A ground-state bootstrap for the domain-wall-conserving Ising chain

Each site n ∈ ℤ has a spin ½, with Pauli matrices Xₙ, Yₙ, Zₙ, and

H = Σₙ [−Zₙ + XₙZₙ₊₁Xₙ₊₂ − XₙXₙ₊₁ − 0.5 Xₙ].

Without a trial state, bound ⟨YₙYₙ₊₁⟩ and the energy per site, e, in every translation-invariant ground state.

Bounds are rounded outwards (lower ones down, upper ones up). Widths and percentages come from the printed bounds.

A ground state is stationary and no local operator A can lower its energy, so ⟨[H, A]⟩ = 0 and ⟨A†[H, A]⟩ ≥ 0. Here

[H, Xₙ] = 2i(−Yₙ + Xₙ₋₁YₙXₙ₊₁),
[H, Yₙ] = 2i(Xₙ − 0.5Zₙ − Xₙ₋₁Zₙ − ZₙXₙ₊₁ + Xₙ₋₂Zₙ₋₁Zₙ − Xₙ₋₁XₙXₙ₊₁ + ZₙZₙ₊₁Xₙ₊₂),
[H, Zₙ] = 2i(0.5Yₙ + Xₙ₋₁Yₙ + YₙXₙ₊₁ − Xₙ₋₂Zₙ₋₁Yₙ − YₙZₙ₊₁Xₙ₊₂).

A semidefinite program over locally translation-invariant density matrices on four spins gives only ⟨YₙYₙ₊₁⟩ ≥ −1. Each line adds one equation, or the real part of one inequality, rescaled and with its strings translated to the origin. It was picked for its gain and brevity, from up to 12 violated ones tried at that step. Its value at the previous optimum and the program's new bound follow.
- A = X₂ + iY₂ − X₁Z₂: ⟨8Z₁ + 8X₁X₂ + X₁Z₂ + 2Y₁Y₂ − 8X₁Z₂X₃ + 4X₁Z₃X₄ − 2X₁Z₂Z₃X₄⟩ ≥ 8 (was −2.00), and now ⟨YₙYₙ₊₁⟩ ≥ −0.698.
- A = Y₁X₂: ⟨2Z₁ + 2Y₁Y₂ + Z₁X₂ + 2X₁Z₂X₃ − 2X₁Z₂Z₃X₄⟩ = 0 (was −1.28), and now ⟨YₙYₙ₊₁⟩ ≥ −0.646.
- A = Z₁Y₂: ⟨Y₁Y₂ + 2Z₁X₂ − Z₁Z₂ + 2X₁Z₃ + 2X₁Y₂Y₃ − 2Z₁Z₂X₃ − 2X₁Z₂Y₃Y₄ + 2Z₁Z₂Z₃X₄⟩ = 0 (was −1.13), and now ⟨YₙYₙ₊₁⟩ ≥ −0.604.
- A = X₁Y₂Z₃X₄: ⟨2X₁Z₂ + 2X₁Y₂Y₃ − 2Z₁Z₂X₃ + 2X₁X₂Z₃X₄ + X₁Y₂Y₃X₄ − 2X₁Y₂Z₃Y₄ − X₁Z₂Z₃X₄ − 2Y₁Y₂Z₃X₄⟩ = 0 (was 1.36), and now ⟨YₙYₙ₊₁⟩ ≥ −0.551.

Starting afresh from ⟨YₙYₙ₊₁⟩ ≤ 1:
- A = Z₁ − X₁X₂ − iY₁X₂: ⟨10Z₁ + 8X₁X₂ − 2Y₁Y₂ + Z₁X₂ − 4Z₁Z₂ − 10X₁Z₂X₃ + 4X₁Z₂X₄ − 2X₁Z₂Z₃X₄⟩ ≥ 8 (was −2.00), and now ⟨YₙYₙ₊₁⟩ ≤ 0.858.
- A = X₁Y₂: ⟨2Z₁ + X₁Z₂ + 2Y₁Y₂ + 2X₁Z₂X₃ − 2X₁Z₂Z₃X₄⟩ = 0 (was 3.05), and now ⟨YₙYₙ₊₁⟩ ≤ 0.655.
- A = Z₁Y₂: ⟨Y₁Y₂ + 2Z₁X₂ − Z₁Z₂ + 2X₁Z₃ + 2X₁Y₂Y₃ − 2Z₁Z₂X₃ − 2X₁Z₂Y₃Y₄ + 2Z₁Z₂Z₃X₄⟩ = 0 (was 1.20), and now ⟨YₙYₙ₊₁⟩ ≤ 0.608.
- A = X₁Y₂X₃: ⟨2X₁ + 2X₁Z₂ + 2Z₁X₂ − 2X₁X₂X₃ + 2X₁Y₂Y₃ + X₁Z₂X₃ + 2Y₁Y₂X₃⟩ = 0 (was −0.97), and now ⟨YₙYₙ₊₁⟩ ≤ 0.558.

Starting afresh from e ≤ 1.522:
- A = X₁X₂ + 2iY₁X₂ − Y₁Y₂: ⟨3X₁ + 16Z₁ + 10X₁X₂ − 2X₁Z₂ − 8Z₁Z₂ + 4X₁X₃ − 4X₁X₂Z₃ − 12X₁Z₂X₃ + 4X₁Z₂X₃Z₄⟩ ≥ 8 (was −27.00), and now e ≤ 0.362.
- A = 2Z₂ − 2iX₁Y₂ + iY₁X₂: ⟨X₁ + 4Z₁ + 36X₁X₂ + 8Y₁Y₂ + 8Z₁Z₂ − 16X₁X₃ + 8X₁X₂Z₃ − 36X₁Z₂X₃ + 16X₁Z₃X₄⟩ ≥ 16 (was −29.44), and now e ≤ −0.138.
- A = X₁ + iY₁ − Z₁X₂: ⟨8Z₁ + 8X₁X₂ + 2Y₁Y₂ + Z₁X₂ − 8X₁Z₂X₃ + 4X₁Z₂X₄ − 2X₁Z₂Z₃X₄⟩ ≥ 8 (was 1.77), and now e ≤ −0.316.

The state may be averaged over complex conjugation and over the Pauli strings that commute with H, which settles many equations. With the remaining ones that fit the window (for single strings A within it), and the inequalities of all A on k adjacent spins, the bounds are as follows. Widths are those of e, relative to the estimate |e| ≈ 1.52946 from the trial state below.

spins | k | equations | ⟨YₙYₙ₊₁⟩ | e | width / |e| | time
3 | 1 | 2 | −0.931 to 0.993 | −1.677 to 0.376 | 134% | 0.08 s
4 | 2 | 8 | −0.494 to 0.378 | −1.568 to −0.615 | 62% | 0.1 s
5 | 3 | 36 | −0.432 to 0.193 | −1.5516 to −1.488 | 4.2% | 2 s
6 | 3 | 152 | −0.420 to 0.153 | −1.551 to −1.493 | 3.8% | 25 s

A matrix-product state of bond dimension 32 has ⟨YₙYₙ₊₁⟩ = −0.2143 and proves e ≤ −1.52946. On five spins:

conditions | ⟨YₙYₙ₊₁⟩
equations only | −0.678 to 0.805
equations, k = 1 | −0.503 to 0.632
equations, k = 2 | −0.451 to 0.255
equations, k = 3 | −0.432 to 0.193
e ≤ −1.52946 only | −0.477 to 0.123
equations, k = 3, e ≤ −1.52946 | −0.431 to 0.084

On five spins positivity alone gives e ≥ −1.5521, and commutators raise that to −1.5516, closing about 2% of its gap to −1.52946. Without a trial state, the best bounds are −0.420 ≤ ⟨YₙYₙ₊₁⟩ ≤ 0.153 and −1.551 ≤ e ≤ −1.493. They come from the first table's row for six spins. The programs' certificates are not printed.